Local-energy lower bounds in the triplet M = 0⁻ sector of charges −1, −1, +3/2 with masses 1, 1, 0.5 in a plane

Particles 1, 2 and 3 have charges −1, −1, +3/2 and masses 1, 1, 0.5, and move in a continuous plane, with 1/r potentials. The first two are identical, with spin ½. With ħ = 1,
H = p₁²/2 + p₂²/2 + p₃² − 1.5/r₁ − 1.5/r₂ + 1/r₁₂,
where r₁ and r₂ are measured from particle 3 and p₃ = −p₁ − p₂.
The triplet M = 0⁻ sector has angular momentum 0, odd parity under reflection and antisymmetry in the positions of 1 and 2. It has no s orbitals, so its continuum starts at E∞ = −1/6, the 2p energy of the pair (1, 3), whose reduced mass is 1/3. Bound the bottom E₁ of its spectrum from below without knowing any higher level, with gaps relative to the binding energy B = E∞ − E₁.

Bounds and the final range are rounded outwards (lower ends down, upper ends up). Gaps come from the printed numbers.

Barta's inequality. Every function of the sector is A times a function of r₁, r₂, r₁₂, with A = x₁y₂ − y₁x₂. Take φ = N exp(−S) with N = A, which needn't be normalizable. Writing ψ = φf gives ⟨H⟩ = ∫ |φ|² Σᵢ|∇ᵢf|²/(2mᵢ) + ⟨Hφ/φ⟩, so E₁ is at least the infimum of the local energy Hφ/φ = V + Σᵢ(ΔᵢS − |∇ᵢS|² + 2∇ᵢS·∇ᵢN/N)/(2mᵢ), as the kinetic energy annihilates N. The poles of the potential V cancel if S's slope in each distance is exactly that pair's reduced mass times its attraction, divided by ½ (in a plane) plus the order of N's zero where that pair meets, here (1/3) × 1.5/1.5 and −0.5 × 1/1.5. That gives S₀ = (1/3)r₁ + (1/3)r₂ − (1/3)r₁₂ and, with θᵢ the angle at particle i,
Hφ/φ = −4/9 + (1/9) cos θ₁ + (1/9) cos θ₂ − (2/9) cos θ₃.
This is least on a straight line, since a stationary triangle would need all three cosines' coefficients to share a strict sign. With particle 1, 2 or 3 in the middle it is −2/3, −2/3 or 0, so E₁ ≥ −2/3. Dropping the repulsion and p₃² gives −1, which is worse. From above, 145 Hylleraas terms give E₁ ≤ −0.217475, which sets the scale B ≈ 0.05081.

Cubic corrections. Take S = S₀ + P/(ℓ² + r₁² + r₂²) with ℓ = 10, where the cubic P leaves those slopes unchanged wherever two particles meet. Hφ/φ is concave in P, so the best P solves a convex problem. Its terms were dropped one at a time, always the one least missed on a sample of triangles. The table admits them in the reverse order, and gives the best bound so far:
term added | E₁ ≥ | gap/B
r₁₂² | −2/3 | 8.8
(r₁ + r₂)(r₁r₂ − r₁₂²) | −0.511 | 5.8
(r₁³ + r₂³) | −0.464 | 4.9
r₁₂³ | −0.459 | 4.8
[r₁r₂(r₁ + r₂ − r₁₂) + r₁₂(r₁² + r₂²)/2] | −0.37 | 3.0
(r₁² + r₂²) | −0.342 | 2.5
With all the terms, ℓ = 2 gives −0.411, ℓ = 4 gives −0.374 and ℓ = 40 gives −0.514.

Certificates. Clearing denominators turns Hφ/φ − E into a polynomial of degree 11, and its Bernstein coefficients are checked to be nonnegative on boxes of size and shape that cover all triangles, however large. With P's coefficients rounded, which can cost a little,
P = 3.5r₁₂² − 0.1(r₁ + r₂)(r₁r₂ − r₁₂²) proves E₁ ≥ −0.514;
P = 3.9r₁₂² − 0.37(r₁³ + r₂³) − 0.31r₁₂³ − 0.42(r₁ + r₂)(r₁r₂ − r₁₂²) + 0.58[r₁r₂(r₁ + r₂ − r₁₂) + r₁₂(r₁² + r₂²)/2] proves E₁ ≥ −0.373;
P = 1.1(r₁² + r₂²) + 3.32r₁₂² − 0.332(r₁³ + r₂³) − 0.281r₁₂³ − 0.406(r₁ + r₂)(r₁r₂ − r₁₂²) + 0.5[r₁r₂(r₁ + r₂ − r₁₂) + r₁₂(r₁² + r₂²)/2] proves E₁ ≥ −0.343. On a few triangles, the local energy of S₀ compares as follows with that for the last P, whose three parts use the unrounded slopes:
r₁, r₂, r₁₂ | Hφ/φ for S₀ | S's three slopes | V | terms linear in S | quadratic term | Hφ/φ
3, 6, 3 | −0.67 | 0.345, 0.236, −0.0816 | −0.42 | 0.61 | −0.44 | −0.25
3, 15, 12 | −0.67 | 0.338, −0.00347, 0.175 | −0.52 | 0.53 | −0.14 | −0.13
6, 30, 30 | −0.35 | 0.370, −0.0383, 0.112 | −0.27 | 0.27 | −0.22 | −0.22
9, 12, 15 | −0.29 | 0.224, 0.0923, 0.183 | −0.225 | 0.091 | −0.160 | −0.294
12, 15, 3 | −0.67 | 0.276, 0.140, −0.162 | 0.11 | 0.01 | −0.27 | −0.15
18, 24, 30 | −0.29 | 0.202, 0.0345, 0.139 | −0.1125 | 0.0195 | −0.1033 | −0.1963

What holds the cubic bound down at ℓ = 10. The dual optimum (uncertified) is a distribution over the triangles where Hφ/φ is least, here with r₁ ≤ r₂. Each row merges nearby triangles and shows the heaviest:
weight | r₁, r₂, r₁₂
47% | 7.5, 7.7, 12.3
32% | 3.05, 3.05, ≈ 0 (flat)
11% | infinitely large, as ≈ 0 : 1.00 : 1.00 (flat)
7% | infinitely large, as 1.00 : 1.00 : ≈ 0 (flat)
3% | ≈ 0, 6.81, 6.81 (flat)
< 1% | all others

Higher degrees. Take S = S₀ + P/(ℓ² + r₁² + r₂²)ⁿ, with P of degree 2n + 1 and ℓ from a coarse scan:
n | coefficients | ℓ | E₁ ≥ | gap/B | seconds
1 | 6 | 10 | −0.342 | 2.5 | 0.4
2 | 23 | 10 | −0.2336 | 0.32 | 2
3 | 55 | 10 | −0.21959 | 0.042 | 10
4 | 106 | 7 | −0.217842 | 0.0072 | 50
So −0.217842 ≤ E₁ ≤ −0.217475. The binding energy lies between 0.050808 and 0.051176.